Critical couplings of the tail 1/r⁶ + 4/r¹⁰ outside a hard core, from Birman–Schwinger traces

In the continuum in three dimensions, H = −∇² − g v(r) (ħ = 1, mass ½), with v(r) = 1/r⁶ + 4/r¹⁰ outside a hard core at r = 1, where the wavefunction vanishes. Bound states with ℓ = 0 appear at couplings g₁ < g₂ < …. Bound the first two from the sums Tₙ = Σⱼ gⱼ⁻ⁿ, then repeat for ℓ = 1 and for ℓ = 2.

Bounds are rounded outwards (lower ones down, upper ones up). Percentages come from the printed numbers.

At zero energy the decaying radial function is f/r, with f″ = −g v f and f(∞) = 1. It fits the core when the Jost function D(g) = f(1) vanishes. In f = Σ(−g)ⁿfₙ, with f₀ = 1, the step from v fₙ to fₙ₊₁ turns r^(−p) into r^(2−p)/((p − 2)(p − 1)). With D = Σ(−g)ⁿdₙ:

v f₀ = 1/r⁶ + 4/r¹⁰
f₁ = 1/(20r⁴) + 1/(18r⁸)
d₁ = 1/20 + 1/18 = 19/180 ≈ 0.1055556
v f₁ = 1/(20r¹⁰) + 23/(90r¹⁴) + 2/(9r¹⁸)
f₂ = 1/(1440r⁸) + 23/(14040r¹²) + 1/(1224r¹⁶)
d₂ = 1/1440 + 23/14040 + 1/1224 = 3007/954720 ≈ 0.003149615
d₃ = 3503/80196480, d₄ ≈ 3.486728×10⁻⁷, d₅ ≈ 1.806219×10⁻⁹, d₆ ≈ 6.558268×10⁻¹²

Decimals are shown rounded, and later steps use unrounded values. D is the determinant Π(1 − g/gⱼ) of a positive kernel, so T₁ = d₁, T₂ = d₁T₁ − 2d₂, and so on by Newton's identities:

T₂ = 361/32400 − 3007/477360 = 8669/1790100 ≈ 0.004842746
T₃ = 164711/322218000 − 57133/171849600 + 3503/26732160 = 3359/10843875 ≈ 0.0003097601
T₄ ≈ 0.00003269690 − 0.00001525278 + 4.610690×10⁻⁶ − 1.394691×10⁻⁶ ≈ 0.00002066012
T₅ ≈ 1.388924×10⁻⁶, T₆ ≈ 9.353041×10⁻⁸

Positivity means Tₙ^(−1/n) < g₁ < Tₙ₋₁/Tₙ. By Bonferroni's inequalities, the first zero of D cut off at order n is a lower bound for odd n and an upper one for even n. A validated node count gives 14.8428716 < g₁ < 14.8428717, and brackets give each printed bound's relative error, from the middle of that interval.

n | Tₙ^(−1/n) | Tₙ₋₁/Tₙ | zero at order n
1 | 9.4 (37%) | none | 9.4 (37%)
2 | 14.36 (3.3%) | 21.8 (47%) | none
3 | 14.779 (0.43%) | 15.64 (5.4%) | 14.46 (2.6%)
4 | 14.832 (0.073%) | 15.00 (1.1%) | 14.877 (0.23%)
5 | 14.8410 (0.013%) | 14.875 (0.22%) | 14.8410 (0.013%)
6 | 14.84252 (0.0024%) | 14.8500 (0.048%) | 14.842946 (0.00050%)

Four traces also define a 2×2 Ritz problem, (T₁ − gT₂)(T₃ − gT₄) = (T₂ − gT₃)², or g² − 166.0095g + 2254.604 = 0. Its roots G₁ ≈ 14.9226 and G₂ ≈ 151.09 give g₁ ≤ 14.923, 2.0 times closer than T₃/T₄, and g₂ ≤ 151.1. Taking G₂⁻⁴ ≈ 1.92×10⁻⁹ out of T₄ raises that trace's bound from 14.83258 to g₁ ≥ 14.83292, which removes 3.3% of its error. Taking G₁⁻² ≈ 0.0044907 out of T₂ gives g₂ ≥ 53.2, which is 18% below the node count's g₂ ≈ 65.273.

For ℓ = 1, the divisor is (p − 2)(p + 1):
v f₀ = 1/r⁶ + 4/r¹⁰
f₁ = 1/(28r⁴) + 1/(22r⁸)
d₁ = 1/28 + 1/22 = 25/308 ≈ 0.08116883
v f₁ = 1/(28r¹⁰) + 29/(154r¹⁴) + 2/(11r¹⁸)
f₂ = 1/(2464r⁸) + 29/(27720r¹²) + 1/(1672r¹⁶)
d₂ = 1/2464 + 29/27720 + 1/1672 = 617/300960 ≈ 0.002050106
v f₂ = 1/(2464r¹⁴) + 37/(13860r¹⁸) + 229/(47880r²²) + 1/(418r²⁶)
f₃ = 1/(443520r¹²) + 37/(4213440r¹⁶) + 229/(22024800r²⁰) + 1/(270864r²⁴)
d₃ = 1/443520 + 37/4213440 + 229/22024800 + 1/270864 = 219139/8721820800 ≈ 0.00002512537
d₄ ≈ 1.817172×10⁻⁷
T₂ = 625/94864 − 617/150480 = 50453/20277180 ≈ 0.002488167
T₃ = 252265/1249074288 − 3085/18539136 + 219139/2907273600 ≈ 0.0001109330
T₄ ≈ 9.004298×10⁻⁶ − 5.101006×10⁻⁶ + 2.039397×10⁻⁶ − 7.268689×10⁻⁷ ≈ 5.215820×10⁻⁶
Then g² − 219.3542g + 4188.305 = 0, so 20.925 ≤ g₁ ≤ 21.13 and, from T₂, 63.4 ≤ g₂ ≤ 199.

For ℓ = 2, the divisor is (p − 2)(p + 3):
v f₀ = 1/r⁶ + 4/r¹⁰
f₁ = 1/(36r⁴) + 1/(26r⁸)
d₁ = 1/36 + 1/26 = 31/468 ≈ 0.06623932
v f₁ = 1/(36r¹⁰) + 35/(234r¹⁴) + 2/(13r¹⁸)
f₂ = 1/(3744r⁸) + 35/(47736r¹²) + 1/(2184r¹⁶)
d₂ = 1/3744 + 35/47736 + 1/2184 = 1949/1336608 ≈ 0.001458169
d₃ ≈ 0.00001608393, d₄ ≈ 1.067475×10⁻⁷
T₂ = 961/219024 − 1949/668304 = 9587/6515964 ≈ 0.001471310
T₃ = 297197/3049471152 − 60419/625532544 + 935159/19380816000 ≈ 0.00004912222
T₄ ≈ 3.253823×10⁻⁶ − 2.145418×10⁻⁶ + 1.065388×10⁻⁶ − 4.269901×10⁻⁷ ≈ 1.746803×10⁻⁶
Then g² − 276.4756g + 6932.541 = 0, so 27.507 ≤ g₁ ≤ 27.89 and, from T₂, 73.4 ≤ g₂ ≤ 249.

In these two cases node counts give g₁ ≈ 20.951 and 27.559, and g₂ ≈ 79.940 and 94.630, so g₂/g₁ goes from 4.40 to 3.82 and 3.43. Bargmann's 1/T₁ now falls short of g₁ by 41% and 45%, and T₂^(−1/2) by 4.3% and 5.4%. Since 27.89 < 53.2, the first ℓ = 2 level binds before the second ℓ = 0 level.